Density-matrix bounds for NSiO⁻ as N–Si–O bends, (6e, 5o)

The model geometry is linear, with these bond lengths in Å: Si–N 1.58; Si–O 1.56. From there the angle N–Si–O is set to θ = 105°, 120°, 135°, 150°, 165° and 180°. At each point H is the Coulomb Hamiltonian of 6 electrons in the 5 natural orbitals of a ¹A′ CASSCF/cc-pVDZ solution, with 12 inner orbitals (10 a′, 2 a″) kept full. This finite model is defined by its integrals in double precision, and its lower bounds say nothing about the continuum.

Orbitals at 165° (Cs labels; main atomic weights):
1 (a′): on N; N 2s 71%, N 2p 18%
2 (a″): π(Si–N); N 2p 69%, Si 3p 26%
3 (a′): in-plane π(Si–N); N 2p 58%, Si 3p 22%
4 (a′): in-plane π*(Si–N); N 2p 40%, Si 3p 28%
5 (a″): π*(Si–N); Si 3p 54%, N 2p 31%

E(θ) is H's lowest singlet eigenvalue, in millihartree (mEh) from −418.162 hartree. The correlation energy will mean its depth below the restricted Hartree–Fock solution of H that is reached from Φ, the closed-shell determinant of these orbitals with most weight in that state. How do the lower bounds hold up along this path, and do MP2 or coupled cluster fall below them?

Energy bounds are rounded outwards (lower ones down, upper ones up), and MP2, CCSD and CCSD(T) energies towards E. The bounds' gaps, and the percentages that follow, come from the printed numbers.

⟨H⟩ is linear in the one- and two-electron density matrices (the moments), so its minimum under conditions that every state obeys is a lower bound, here certified in interval arithmetic. The minimizing moments are called the optimum. With annihilators a, occupations n = a†a and their total N, ⟨B†B⟩ ≥ 0 for any linear combination B of monomials aa (D), a†a† (Q) or a†a (G). For aaa (T1) or a†aa (T2), the three-electron terms cancel in ⟨B†B + BB†⟩ ≥ 0. The moments are spin-invariant, and obey the sum rules ⟨X(N − 6)⟩ = ⟨XS_z⟩ = 0 for X = 1 or a†a.

Full CI gives the trial state Ψ (¹A′), which is numerically exact, so the gaps below are the lower bounds' own slack.
θ | natural occupations | weight of Φ | correlation energy | E ≤
105° | 1.99 1.91 1.79 0.22 0.09 | 0.85 | 83.1 | −11.858
120° | 2.00 1.92 1.81 0.20 0.08 | 0.87 | 91.8 | −47.734
135° | 2.00 1.93 1.84 0.16 0.07 | 0.89 | 92.5 | −69.596
150° | 2.00 1.93 1.87 0.13 0.07 | 0.90 | 88.7 | −80.349
165° | 2.00 1.94 1.91 0.09 0.07 | 0.92 | 82.2 | −82.732
180° | 2.00 1.94 1.93 0.07 0.06 | 0.94 | 74.7 | −78.606

Lower bounds, with each gap as a share of the correlation energy:
θ | DQ | DQG | DQG+T1 | DQG+T1+T2
105° | −259 (297%) | −18.45 (7.9%) | −14.40 (3.1%) | −12.325 (0.56%)
120° | −285 (258%) | −53.86 (6.7%) | −50.36 (2.9%) | −48.315 (0.63%)
135° | −297 (246%) | −74.78 (5.6%) | −72.17 (2.8%) | −70.252 (0.71%)
150° | −298 (245%) | −84.60 (4.8%) | −82.74 (2.7%) | −81.042 (0.78%)
165° | −287 (249%) | −86.18 (4.2%) | −84.85 (2.6%) | −83.418 (0.83%)
180° | −265.0 (250%) | −81.36 (3.7%) | −80.392 (2.4%) | −79.234 (0.84%)
mean seconds | 0.04 | 0.09 | 0.1 | 0.4

Next is the DQG optimum, uncertified. An eigenvalue is the least value of a condition's mean square over B with coefficients of norm 1 (– if above −10⁻⁵).
θ | DQG gap | largest difference from Ψ's occupations | T1 eigenvalue | T2 eigenvalue | gap closed by T1
105° | 6.592 | 0.014 | −0.018 | −0.026 | 61%
120° | 6.126 | 0.016 | −0.016 | −0.024 | 57%
135° | 5.184 | 0.016 | −0.013 | −0.020 | 50%
150° | 4.251 | 0.012 | −0.0076 | −0.013 | 44%
165° | 3.448 | 0.0080 | −0.0037 | −0.0069 | 39%
180° | 2.754 | 0.0060 | −0.0021 | −0.0039 | 35%

At 105°, where the DQG gap is largest in mEh, Ψ has the leading weights |22200⟩ 0.852, |22020⟩ 0.077, |21111⟩ 0.037 (digits are occupations of that point's natural orbitals, in order). The DQG optimum violates T2, for example on orbitals 2 [π(Si–N)], 3 [in-plane π(Si–N)] and 5 [π*(Si–N, Si–O)]. Take B₁ = a†₅↓a₅↑a₂↑ and B₂ = a†₃↓a₃↑a₂↑ (braces are anticommutators).
rounded mean of | Ψ | DQG
{B₁†, B₁} = n₂↑n₅↑(1−n₅↓) + (1−n₂↑)(1−n₅↑)n₅↓ = n₅↓ + n₂↑n₅↑ − n₂↑n₅↓ − n₅↑n₅↓ | 0.009 | 0.003
{B₂†, B₂} = n₂↑n₃↑(1−n₃↓) + (1−n₂↑)(1−n₃↑)n₃↓ | 0.005 | −0.002
{B₁†, B₂} = [n₂↑ + (1−n₂↑)]a†₃↓a†₅↑a₅↓a₃↑ = a†₃↓a†₅↑a₅↓a₃↑ | 0.006 | 0.011
The last column's −0.002 for B₂ is already impossible, and the cross term makes it worse. For B = B₁ − B₂, ⟨B†B + BB†⟩ = 0.003 − 0.002 − 2×0.011 = −0.021, against 0.002 in Ψ. Alone, this 2×2 block gives E ≥ −16.86, closing 24% of the gap.

That optimum also violates T1, for example on orbitals 3 [in-plane π(Si–N)], 4 [in-plane π*(Si–N)] and 5 [π*(Si–N, Si–O)]. Take B₁ = a₅↓a₄↑a₃↑ and B₂ = a₅↑a₄↑a₃↓.
rounded mean of | Ψ | DQG
{B₁†, B₁} = n₃↑n₄↑n₅↓ + (1−n₃↑)(1−n₄↑)(1−n₅↓) = 1 − n₃↑ − n₄↑ − n₅↓ + n₃↑n₄↑ + n₃↑n₅↓ + n₄↑n₅↓ | 0.009 | 0.004
{B₂†, B₂} = n₃↓n₄↑n₅↑ + (1−n₃↓)(1−n₄↑)(1−n₅↑) | 0.005 | −0.002
{B₁†, B₂} = [n₄↑ + (1−n₄↑)]a†₃↑a†₅↓a₅↑a₃↓ = a†₃↑a†₅↓a₅↑a₃↓ | 0.006 | 0.011
The last column's −0.002 for B₂ is already impossible, and the cross term makes it worse. For B = B₁ − B₂, ⟨B†B + BB†⟩ = 0.004 − 0.002 − 2×0.011 = −0.020, against 0.002 in Ψ. Alone, this 2×2 block gives E ≥ −17.16, closing 20% of the gap.

At 165°, Ψ has the leading weights |22200⟩ 0.922, |22020⟩ 0.030, |21111⟩ 0.026. The DQG optimum violates T2, for example on orbitals 2 [π(Si–N)], 3 [in-plane π(Si–N)], 4 [in-plane π*(Si–N)] and 5 [π*(Si–N)]. Take B₁ = a†₃↓a₄↑a₂↑ and B₂ = a†₄↓a₅↑a₄↑.
rounded mean of | Ψ | DQG
{B₁†, B₁} = n₂↑(1−n₃↓)n₄↑ + (1−n₂↑)n₃↓(1−n₄↑) = n₃↓ − n₂↑n₃↓ + n₂↑n₄↑ − n₃↓n₄↑ | 0.0466 | 0.0514
{B₂†, B₂} = n₄↑(1−n₄↓)n₅↑ + (1−n₄↑)n₄↓(1−n₅↑) | 0.0056 | 0.0042
{B₁†, B₂} = −[n₄↑ + (1−n₄↑)]a†₂↑a†₄↓a₅↑a₃↓ = −a†₂↑a†₄↓a₅↑a₃↓ | −0.0159 | −0.0185
In the last column the cross term's size exceeds the Cauchy–Schwarz limit √(0.0514×0.0042) = 0.0147. For B = B₁ + 3B₂, ⟨B†B + BB†⟩ = 0.0514 + 9×0.0042 − 6×0.0185 = −0.0218, against 0.0016 in Ψ. Alone, this 2×2 block gives E ≥ −85.93, closing 7.3% of the gap.

That optimum also violates T1, for example on orbitals 3 [in-plane π(Si–N)], 4 [in-plane π*(Si–N)] and 5 [π*(Si–N)]. Take B₁ = a₅↑a₄↑a₃↓ and B₂ = a₅↓a₄↑a₃↑.
rounded mean of | Ψ | DQG
{B₁†, B₁} = n₃↓n₄↑n₅↑ + (1−n₃↓)(1−n₄↑)(1−n₅↑) = 1 − n₃↓ − n₄↑ − n₅↑ + n₃↓n₄↑ + n₃↓n₅↑ + n₄↑n₅↑ | 0.0056 | 0.0047
{B₂†, B₂} = n₃↑n₄↑n₅↓ + (1−n₃↑)(1−n₄↑)(1−n₅↓) | 0.0033 | 0.0039
{B₁†, B₂} = [n₄↑ + (1−n₄↑)]a†₃↓a†₅↑a₅↓a₃↑ = a†₃↓a†₅↑a₅↓a₃↑ | 0.0042 | 0.0058
In the last column the cross term's size exceeds the Cauchy–Schwarz limit √(0.0047×0.0039) = 0.0043. For B = B₁ − B₂, ⟨B†B + BB†⟩ = 0.0047 + 0.0039 − 2×0.0058 = −0.0030, against 0.0005 in Ψ. Alone, this 2×2 block gives E ≥ −86.11, closing 2.0% of the gap.

At 180°, Ψ has the leading weights |22200⟩ 0.937, |21111⟩ 0.023, |22020⟩ 0.019. The DQG optimum violates T2, for example on orbitals 2, 3 [π(Si–N)] and 5 [π*(Si–N)]. Take B₁ = a†₃↓a₃↑a₂↑ and B₂ = a†₅↓a₅↑a₂↑.
rounded mean of | Ψ | DQG
{B₁†, B₁} = n₂↑n₃↑(1−n₃↓) + (1−n₂↑)(1−n₃↑)n₃↓ = n₃↓ + n₂↑n₃↑ − n₂↑n₃↓ − n₃↑n₃↓ | 0.0059 | 0.0056
{B₂†, B₂} = n₂↑n₅↑(1−n₅↓) + (1−n₂↑)(1−n₅↑)n₅↓ | 0.0022 | 0.0025
{B₁†, B₂} = [n₂↑ + (1−n₂↑)]a†₃↑a†₅↓a₅↑a₃↓ = a†₃↑a†₅↓a₅↑a₃↓ | 0.0036 | 0.0048
In the last column the cross term's size exceeds the Cauchy–Schwarz limit √(0.0056×0.0025) = 0.0037. For B = B₁ − B₂, ⟨B†B + BB†⟩ = 0.0056 + 0.0025 − 2×0.0048 = −0.0015, against 0.0009 in Ψ. Alone, this 2×2 block, the better of two tried, gives E ≥ −81.30, closing 2.2% of the gap.

MP2, CCSD (iterated from the CISD amplitudes) and CCSD(T) are floating-point values for the same H, on the restricted Hartree–Fock solution that Φ relaxes to.
θ | HOMO–LUMO gap (hartree) | MP2 | CCSD | CCSD(T)
105° | 0.41 | 27.5 | −5.4 | −9.90
120° | 0.43 | −17.9 | −43.8 | −46.43
135° | 0.47 | −48.5 | −67.2 | −68.35
150° | 0.51 | −64.7 | −78.66 | −79.20
165° | 0.57 | −70.0 | −81.42 | −81.80
180° | 0.66 | −67.4 | −77.61 | −77.91
All the values shown lie above the upper bounds, and so above E.

One point's lower bound and another's upper bound enclose E(180°) − E(165°), which the trial energies put at 4.126.
conditions | at least | at most | width over that
DQG | −81.36 − (−82.732) = 1.372 | −78.606 − (−86.18) = 7.574 | 150%
DQG+T1 | −80.392 − (−82.732) = 2.34 | −78.606 − (−84.85) = 6.244 | 95%
DQG+T1+T2 | −79.234 − (−82.732) = 3.498 | −78.606 − (−83.418) = 4.812 | 32%
DQG+T1+T2 proves that 165° is the lowest of these points in this orbital space, whereas DQG+T1 cannot rule out 150°.